Glauber dynamics of the Ising antiferromagnet in a field on the Lieb lattice

Every site of the Lieb lattice (each corner site has 4 neighbours; each edge site has 2 neighbours) has a spin + or −. A configuration's weight has a factor 1/2 per bond with equal spins and 5 per +. At rate 1 each site is redrawn given the rest. Bound the generator's least nonzero decay rate Δ, for all large periodic systems whose sides are multiples of 6 cells.

All bounds and ranges are rounded outwards (lower limits down, upper ones up). The percentage width comes from the printed bounds.

Dobrushin's bound. A one-site difference between two coupled copies heals at rate 1. It spreads to a neighbour no faster than its influence, the total variation by which it changes that neighbour's law. So Δ ≥ 1 − Σ influence. Throughout, outside neighbours are treated as independent, even if shared or adjacent, which only adds cases. A site's law, as one neighbour (the partner) changes, with one row for each value of its odds:
other neighbours | odds +:− without the partner | P(+) if the partner is +, − | influence
corner site:
+++ | 5:8 | 5/21, 5/9 | 20/63
++− | 5:2 | 5/9, 5/6 | 5/18
+−− | 10:1 | 5/6, 20/21 | 5/42
−−− | 40:1 | 20/21, 80/81 | 20/567
edge site:
+ | 5:2 | 5/9, 5/6 | 5/18
− | 10:1 | 5/6, 20/21 | 5/42
Here weighting corner and edge sites 4:3 multiplies each term by the neighbour's weight over the site's, and 1 − max(3·5/18, (8/3)·20/63) gives Δ ≥ 29/189.

Pairs. Minus the generator is a sum H of projectors hₓ = 1 − (conditional average over site x), which commute unless adjacent, so H² ≥ H + Σ{h,h′} over bonds. Also {h,h′} ≥ −c(th + h′/t) for any t > 0, with c the two sites' maximal correlation given the rest. The largest distinct values:
their odds without each other | joint weights | c²
5:8, 5:2 | [[25,20], [80,16]] | 1200²/(45·96·105·36) = 50/567
5:8, 10:1 | [[25,5], [80,4]] | 300²/(30·84·105·9) = 50/1323
5:2, 5:2 | [[25,20], [20,4]] | 300²/(45·24·45·24) = 25/324
5:2, 10:1 | [[25,5], [20,1]] | 75²/(30·21·45·6) = 25/756
10:1, 10:1 | [[100,20], [20,1]] | 300²/(120·21·120·21) = 25/1764
40:1, 5:2 | [[100,80], [5,1]] | 300²/(180·6·105·81) = 50/5103
So c ≤ 0.297. Then weighting corner and edge sites 17:12 multiplies each term by the neighbour's weight over the site's, and 1 − max((48/17)·0.297, (17/6)·0.297) gives Δ ≥ 0.1585.

The coefficient of h may depend on the other sites, which h leaves alone. An exact check shows {h,h′} + ah + a′h′ ≥ 0 with these a, listed by the site's odds without its partner, for partner +, −:
corner site: 5:8 → 0.18, 0.22; 5:2 → 0.17, 0.28; 10:1 → 0.08, 0.24; 40:1 → 0.02, 0.18
edge site: 5:2 → 0.36, 0.56; 10:1 → 0.16, 0.36
Over its bonds, a site's a add up, for example, to 4·0.18 = 0.72 amid ++++ (corner); 0.22 + 3·0.17 = 0.73 amid +++− (corner); 2·0.28 + 2·0.08 = 0.72 amid ++−− (corner); 3·0.24 + 0.02 = 0.74 amid +−−− (corner); 2·0.36 = 0.72 amid ++ (edge); 0.56 + 0.16 = 0.72 amid +− (edge); 2·0.36 = 0.72 amid −− (edge). The largest possible sum is 0.74, so Δ ≥ 0.26.

Clusters. A semidefinite program shares the products in H² among the bonds and the connected sets of k sites, so that each set's Σb{h,h′} + Σah is ≥ 0 for every boundary. Then Δ ≥ 1 − Σa, summed over the sets that contain a site.
k | shapes | boundary cases | Δ ≥ (each a constant) | Δ ≥ (each a depends on the neighbours) | unknowns in the latter | seconds
2 | 1 | 8 | 0.160 | 0.287 | 12 | 0.02
3 | 2 | 27 | 0.302 | 0.325 | 40 | 0.06
4 | 2 | 40 | 0.314 | 0.331 | 60 | 0.2
5 | 4 | 88 | 0.320 | 0.335 | 110 | 3
Without the positive products of non-neighbours, k = 5 gives 0.304.

Upper bound. Δ ≤ ⟨H²⟩/⟨H⟩ for any test function. Take Σεₓuₓ, with u = 1, −1 on +, − and ε alternating in sign, of size 4:3 on corner and edge sites. With dₓ = hₓuₓ, the ratio is 1 + 2Σ_bonds Re(ε*ε′)⟨dd′⟩/Σ_sites |ε|²⟨d²⟩. Each average lies between its extremes over all boundary conditions of a surrounding patch:
patch | ⟨d²⟩ corner | ⟨d²⟩ edge | ⟨dd′⟩ | Δ ≤
6 sites (0.01 s) | 0.685 to 0.788 | 0.431 to 0.805 | 0.117 to 0.215 | 0.586
10 sites (0.01 s) | 0.693 to 0.778 | 0.476 to 0.64 | 0.127 to 0.165 | 0.492
14 sites (0.03 s) | 0.718 to 0.777 | 0.508 to 0.635 | 0.131 to 0.163 | 0.473
20 sites (0.5 s) | 0.748 to 0.774 | 0.524 to 0.616 | 0.139 to 0.16 | 0.432
Per cell, the last is 1 + (−96·0.139)/(16·0.774 + 18·0.616). So 0.335 ≤ Δ ≤ 0.432, a width of 22% of the upper bound.